Bounds on ground-state correlations in the Hubbard model on a branched chain with four sites per cell at n = 1/4

Spin-½ electrons move on an infinite one-dimensional lattice with sites A, B, C and D in each cell. Each cell's bonds, with the far end's cell offset in brackets, are of four types:
  α: A–C
  β: A–D
  γ: B–D
  δ: D–D(1)
Coordination numbers are 2 for A, 1 for B and C, and 4 for D.

  H = −Σ_bonds t T_ij + Σ_sites U d_i,

with T_ij = Σ_σ (c†_iσ c_jσ + h.c.), n_i = n_i↑ + n_i↓ and d_i = n_i↑ n_i↓. Here t = 1 and U = 4. There are n = 1/4 electrons per site, or 1 per cell, and e is the ground-state energy per site. What can be proved about ⟨d(A0)⟩ and ⟨T(D0,D1)⟩ and about other local means, in any ground state averaged over the translations and point symmetries of H? Sites are named by position, so B1 is site B of cell 1.

Bounds and proved ranges are rounded outwards (lower ends down, upper ends up), and a tiny safety margin can shift even round values. Percentages and ratios come from the printed numbers.

Averaging also over spin rotations changes none of the means bounded here. The state's expectation values (moments) have the given density, and obey four more kinds of constraint. Minimizing and maximizing a mean over all symmetric moments that do so is a semidefinite program, whose dual certifies the range.

Positivity: ⟨O†O⟩ ≥ 0 for every O on one bond, and for all linear combinations of the following. Operators are taken from windows: those of radius 0 and 1, counted in bonds, around the sites A0 B0 C0 D0 D1 hold 5 and 9 sites. The largest supplies c_i; b_i. That of radius 0 supplies S_i; {n_i, n_i²}; c_i c_i; c†_i c_j; c_i c_j; ñ_i c_j; S_i c_j; c†_i c_j c_j; S_i S_j. Here a pair i, j is a bond; ñ_i = n_i − 1; b_iσ = (2n_i,−σ − 1)c_iσ; S is the spin. Adjoints and all spin components are included. Positivity is also imposed for all O on the sites A0 B0 D0, A0 C0 D0, A0 D0 D1, B0 D0 D1 and D0 D1 D2. These involve 747 moments and give e ≥ −0.5397.

Energy: a ground state lies below every trial state. Uncorrelated sites, filled at random so as to minimize just the on-site terms, have energy 0. A Hartree–Fock state in a doubled cell (local spins up to 0.12, hardly any net spin) gives e ≤ −0.4861. Matrix-product states of bond dimension 16, 40 and 100 give e ≤ −0.5082, −0.5104 and −0.5107. So the moments' energy is held below −0.5107.

Stationarity: ⟨[H, O]⟩ = 0 for every number-conserving O. A search among O of low degree gave 54 independent equations with no new moments, raising the bound to −0.5375. Of six simple examples, the three most violated without stationarity follow. We write P_ij = c†_i↑ c†_i↓ c_j↓ c_j↑ + h.c., X_ij = Σ_σ (c†_iσ c_jσ + h.c.) n_i,−σ, Y_ij = Σ_σ (c†_iσ c_jσ + h.c.)(n_i,−σ − n_j,−σ)², S_ij = ½ c†_i σ c_j + h.c. (σ being the Pauli matrices) and R_kij = c†_k↑ c†_k↓ (c_i↓ c_j↑ + c_j↓ c_i↑) + h.c.
O = Σ_σ c†_iσ c_jσ − h.c., with i = D0, j = A0, gives after merging equivalent terms
  −2⟨n(A0)⟩ + 2⟨n(D0)⟩ − ⟨T(A0,B0)⟩ − 4⟨X(A0,D0)⟩ + 4⟨X(D0,A0)⟩ + ⟨T(C0,D0)⟩ − 2⟨T(A0,D1)⟩ = 0.
From the best trial state's unrounded means these terms are about −0.53, 1.02, −0.36, −0.15, 0.45, 0.37 and −0.80, which cancel to two decimals. Without stationarity, the moments found at the lowest and highest ⟨d(A0)⟩ make it 0.10 and −0.83.
O = Σ_σ n_i,−σ c†_iσ c_jσ − h.c., with i = A0, j = D0, gives after merging equivalent terms
  4⟨d(A0)⟩ + ⟨X(A0,B0)⟩ − ⟨n(A0) n(D0)⟩ + 4⟨S(A0)·S(D0)⟩ + 2⟨P(A0,D0)⟩ + 2⟨X(A0,D0)⟩ − 2⟨X(D0,A0)⟩ + 2⟨Y(A0,D0)⟩ + 2⟨X(A0,D1)⟩ − 0.5⟨n(A0) T(C0,D0)⟩ + 2⟨S(A0)·S(C0,D0)⟩ + ⟨R(A0,C0,D0)⟩ = 0.
From the best trial state's unrounded means these terms are about 0.01228, 0.01960, −0.06819, −0.16748, 0.03514, 0.07544, −0.22486, 0.29884, 0.05768, −0.01332, −0.04874 and 0.02354, with sum −0.00007. Without stationarity, the moments found at the lowest and highest ⟨d(A0)⟩ make it −0.16 and 0.71.
O = Σ_σ n_i,−σ c†_iσ c_jσ − h.c., with i = A0, j = C0, gives after merging equivalent terms
  4⟨d(A0)⟩ − ⟨n(A0) n(C0)⟩ + 4⟨S(A0)·S(C0)⟩ + 2⟨P(A0,C0)⟩ + 2⟨X(A0,C0)⟩ − 2⟨X(C0,A0)⟩ + 2⟨Y(A0,C0)⟩ − 0.5⟨n(A0) T(C0,D0)⟩ + 2⟨S(A0)·S(C0,D0)⟩ + ⟨R(A0,C0,D0)⟩ = 0.
From the best trial state's unrounded means these terms are about 0.012, −0.005, −0.013, 0.003, 0.021, −0.005, 0.025, −0.013, −0.049 and 0.024, which cancel to three decimals. Without stationarity, the moments found at the lowest and highest ⟨d(A0)⟩ make it −0.04 and 0.30.

Stability: the state is a ground state of H − μN for some chemical potential μ, so ⟨O†[H − μN, O]⟩ ≥ 0. This is imposed for linear combinations of one-site operators from the window of radius 0. Since μ is unknown, they have to conserve N. For Hermitian O it is the sum rule ⟨[O, [H, O]]⟩ ≥ 0:
  O = d(A0) gives ⟨X(A0,C0)⟩ + ⟨X(A0,D0)⟩ ≥ 0;
  O = n(A0) gives ⟨T(A0,C0)⟩ + ⟨T(A0,D0)⟩ ≥ 0.

The table has the proved ranges as constraints are added, and then as some are weakened again.
constraints | ⟨d(A0)⟩ | ⟨T(D0,D1)⟩ | seconds
single bonds and energy | 0.0000 to 0.0880 | 0.424 to 1.736 | 0.1
positivity and energy | 0.0000 to 0.0333 | 0.458 to 0.989 | 3
+ stationarity | 0.0000 to 0.0141 | 0.574 to 0.876 | 3
+ stability | 0.0000 to 0.0141 | 0.574 to 0.876 | 3
all four, with the mean-field ceiling −0.4861 | 0.0000 to 0.0240 | 0.424 to 0.905 | 3
no energy ceiling | 0.0000 to 0.2390 | −0.001 to 0.985 | 2
no energy ceiling and no stability | 0.0000 to 0.2916 | −1.147 to 0.985 | 3
For ⟨d(A0)⟩, stationarity narrows the range by 58%. With no ceiling it is 17 times as wide, and there stability cuts 18% of the range. For ⟨T(D0,D1)⟩, stationarity narrows the range by 43%. With no ceiling it is 3.3 times as wide, and there stability cuts 54% of the range.

With all constraints, the proved ranges are these, beside uncertified values.
mean | bonds apart | proved range | best trial state | mean field
⟨n(C0)⟩ | 0 | 0.048 to 0.153 | 0.093 | 0.104
⟨n(D0)⟩ | 0 | 0.460 to 0.588 | 0.509 | 0.482
⟨n(B0)⟩ | 0 | 0.092 to 0.207 | 0.134 | 0.131
⟨n(A0)⟩ | 0 | 0.187 to 0.299 | 0.264 | 0.283
⟨d(A0)⟩ | 0 | 0.0000 to 0.0141 | 0.0031 | 0.0058
⟨d(B0)⟩ | 0 | 0.000 to 0.016 | 0.001 | 0.003
⟨d(D0)⟩ | 0 | 0.008 to 0.055 | 0.028 | 0.046
⟨d(C0)⟩ | 0 | 0.000 to 0.013 | 0.0002 | 0.0005
⟨T(D0,D1)⟩ | 1 | 0.574 to 0.876 | 0.682 | 0.635
⟨T(A0,D0)⟩ | 1 | 0.511 to 0.731 | 0.676 | 0.692
⟨T(B0,D0)⟩ | 1 | 0.409 to 0.576 | 0.507 | 0.498
⟨T(A0,C0)⟩ | 1 | 0.158 to 0.399 | 0.307 | 0.339
⟨S(B0)·S(D0)⟩ | 1 | −0.062 to 0.002 | −0.021 | −0.017
⟨S(D0)·S(D1)⟩ | 1 | −0.192 to 0.017 | −0.066 | −0.050
⟨S(A0)·S(C0)⟩ | 1 | −0.038 to 0.010 | −0.003 | −0.002
⟨S(A0)·S(D0)⟩ | 1 | −0.089 to 0.009 | −0.042 | −0.025

The sign of the spin correlation is left open for ⟨S(B0)·S(D0)⟩, ⟨S(D0)·S(D1)⟩, ⟨S(A0)·S(C0)⟩ and ⟨S(A0)·S(D0)⟩. The ranges prove, for instance, ⟨n(D0)⟩ > ⟨n(C0)⟩, ⟨n(D0)⟩ > ⟨n(B0)⟩, ⟨n(D0)⟩ > ⟨n(A0)⟩ and ⟨n(A0)⟩ > ⟨n(C0)⟩. They exclude none of the mean-field values. The energy itself is known to 5.2% of the 0.5107 gained over the uncorrelated sites: −0.5375 ≤ e ≤ −0.5107.